A ground-state bootstrap for a spin-½ chain with XIX, YY, X and Z terms

Each site n ∈ ℤ has a spin ½, with Pauli matrices Xₙ, Yₙ, Zₙ, and

H = Σₙ [−XₙXₙ₊₂ + YₙYₙ₊₁ + Xₙ + 0.5 Zₙ].

Without a trial state, bound ⟨Zₙ⟩ and the energy per site, e, in every translation-invariant ground state.

Bounds are rounded outwards (lower ones down, upper ones up). Widths and percentages come from the printed bounds.

A ground state is stationary and no local operator A can lower its energy, so ⟨[H, A]⟩ = 0 and ⟨A†[H, A]⟩ ≥ 0. Here

[H, Xₙ] = 2i(0.5Yₙ − Yₙ₋₁Zₙ − ZₙYₙ₊₁),
[H, Yₙ] = 2i(−0.5Xₙ + Zₙ − Xₙ₋₂Zₙ − ZₙXₙ₊₂),
[H, Zₙ] = 2i(−Yₙ + Yₙ₋₁Xₙ + XₙYₙ₊₁ + Xₙ₋₂Yₙ + YₙXₙ₊₂).

A semidefinite program over locally translation-invariant density matrices on four spins gives only ⟨Zₙ⟩ ≥ −1. Each line adds one equation, or the real part of one inequality, rescaled and with its strings translated to the origin. It was picked for its gain and brevity, from up to 12 violated ones tried at that step. Its value at the previous optimum and the program's new bound follow.
- A = Y₁: ⟨X₁ − 2Z₁ + 2X₁Z₃ + 2Z₁X₃⟩ = 0 (was 2.00), and now ⟨Zₙ⟩ ≥ −0.847.
- A = 2X₁ − Z₂ + 2iZ₁Y₂: ⟨9X₁ + 18Y₁Y₂ − 4Z₁X₂ − 18X₁X₃ + 8Y₁Y₃ + 4Z₁X₄⟩ ≤ −8 (was 7.57), and now ⟨Zₙ⟩ ≥ −0.671.
- A = X₁Y₂X₃: ⟨2X₁Z₃ + 2Z₁X₃ + X₁X₂X₃ − X₁Y₂Y₃ − 2X₁Z₂X₃ − Y₁Y₂X₃ + 2X₁X₂Z₃X₄ + 2X₁Y₂Z₃Y₄ + 2X₁Z₂X₃X₄ + 2Y₁Z₂Y₃X₄⟩ = 0 (was −3.14), and now ⟨Zₙ⟩ ≥ −0.605.
- A = Y₁X₂: ⟨2Z₁ + X₁X₂ − Y₁Y₂ − 2Z₁X₂ + 2Y₁Z₂Y₃ + 2Z₁X₂X₃ + 2X₁Z₃X₄⟩ = 0 (was −0.74), and now ⟨Zₙ⟩ ≥ −0.594.

Starting afresh from ⟨Zₙ⟩ ≤ 1:
- A = 2X₁X₂ − iX₁Y₂ − Y₁Y₂: ⟨3X₁ + 10Z₁ + 10Y₁Y₂ + 2Z₁X₂ + 3Z₁Z₂ − 6X₁X₃ − 2X₁Z₂X₃ + 4Y₁Y₂Z₃ − 2Z₁X₂X₄⟩ ≤ −3 (was 13.00), and now ⟨Zₙ⟩ ≤ 0.643.
- A = 2X₁ − 2iY₁ − Z₁: ⟨X₁ − 3Z₁ − 5Y₁Y₂ + 5X₁X₃ + X₁Z₃ + Z₁X₃⟩ ≥ 4 (was 1.71), and now ⟨Zₙ⟩ ≤ 0.523.
- A = 2X₂ − iY₂ + iY₁Z₂: ⟨6X₁ + 8Z₁ + X₁X₂ + 21Y₁Y₂ − 2Z₁X₂ − 12X₁X₃ + 8Y₁Y₃ + 2Y₁Z₂Y₃ + 2Z₁X₂X₃ + 2X₁Z₃X₄⟩ ≤ −12 (was −6.35), and now ⟨Zₙ⟩ ≤ 0.439.
- A = Z₁Y₂: ⟨2X₁ − 2Y₁Y₂ − Z₁X₂ + 2Z₁Z₂ − 2X₁Z₂Z₃ + 2Y₁X₂Y₃ + 2Y₁Y₂X₃ − 2Z₁Z₂X₄ + 2X₁Y₃Y₄⟩ = 0 (was 1.44), and now ⟨Zₙ⟩ ≤ 0.419.

Starting afresh from e ≤ 1.533:
- A = Z₁ − 2iX₁Y₂: ⟨5X₁ + 4Z₁ + 10Y₁Y₂ − 10X₁X₃ + 4Y₁Y₃⟩ ≤ −4 (was 18.18), and now e ≤ 0.210.
- A = Y₁: ⟨X₁ − 2Z₁ + 2X₁Z₃ + 2Z₁X₃⟩ = 0 (was 0.87), and now e ≤ 0.144.
- A = 3X₁X₂ + Z₁Z₂: ⟨2X₁ + 9Z₁ + 20Y₁Y₂ − 4X₁X₃ − 12Y₁Y₃⟩ ≤ 0 (was 12.50), and now e ≤ 0.022.

The state may be averaged over complex conjugation and over the Pauli strings that commute with H, which settles many equations. With the remaining ones that fit the window (for single strings A within it), and the inequalities of all A on k adjacent spins, the bounds are as follows. Widths are those of e, relative to the estimate |e| ≈ 2.12685 from the trial state below.

spins | k | equations | ⟨Zₙ⟩ | e | width / |e| | time
3 | 1 | 1 | −0.778 to 0.592 | −2.188 to −0.118 | 97% | 0.07 s
4 | 2 | 6 | −0.484 to 0.208 | −2.138 to −0.441 | 80% | 0.2 s
5 | 3 | 28 | −0.181 to −0.156 | −2.1276 to −1.953 | 8.2% | 2 s
6 | 3 | 120 | −0.1653 to −0.1615 | −2.1276 to −2.101 | 1.3% | 40 s

A matrix-product state of bond dimension 16 has ⟨Zₙ⟩ = −0.1632 and proves e ≤ −2.12685. On five spins:

conditions | ⟨Zₙ⟩
equations only | −0.553 to 0.581
equations, k = 1 | −0.497 to 0.308
equations, k = 2 | −0.440 to 0.024
equations, k = 3 | −0.181 to −0.156
e ≤ −2.12685 only | −0.194 to −0.128
equations, k = 3, e ≤ −2.12685 | −0.1641 to −0.1623

The interval from commutators, of width 0.025, is 2.6 times narrower than the one from the trial energy, of width 0.066. On five spins positivity alone gives e ≥ −2.1286, and commutators raise that to −2.1276, closing about 57% of its gap to −2.12685. Without a trial state, the best bounds are −0.1653 ≤ ⟨Zₙ⟩ ≤ −0.1615 and −2.1276 ≤ e ≤ −2.101. They come from the first table's row for six spins. The programs' certificates are not printed.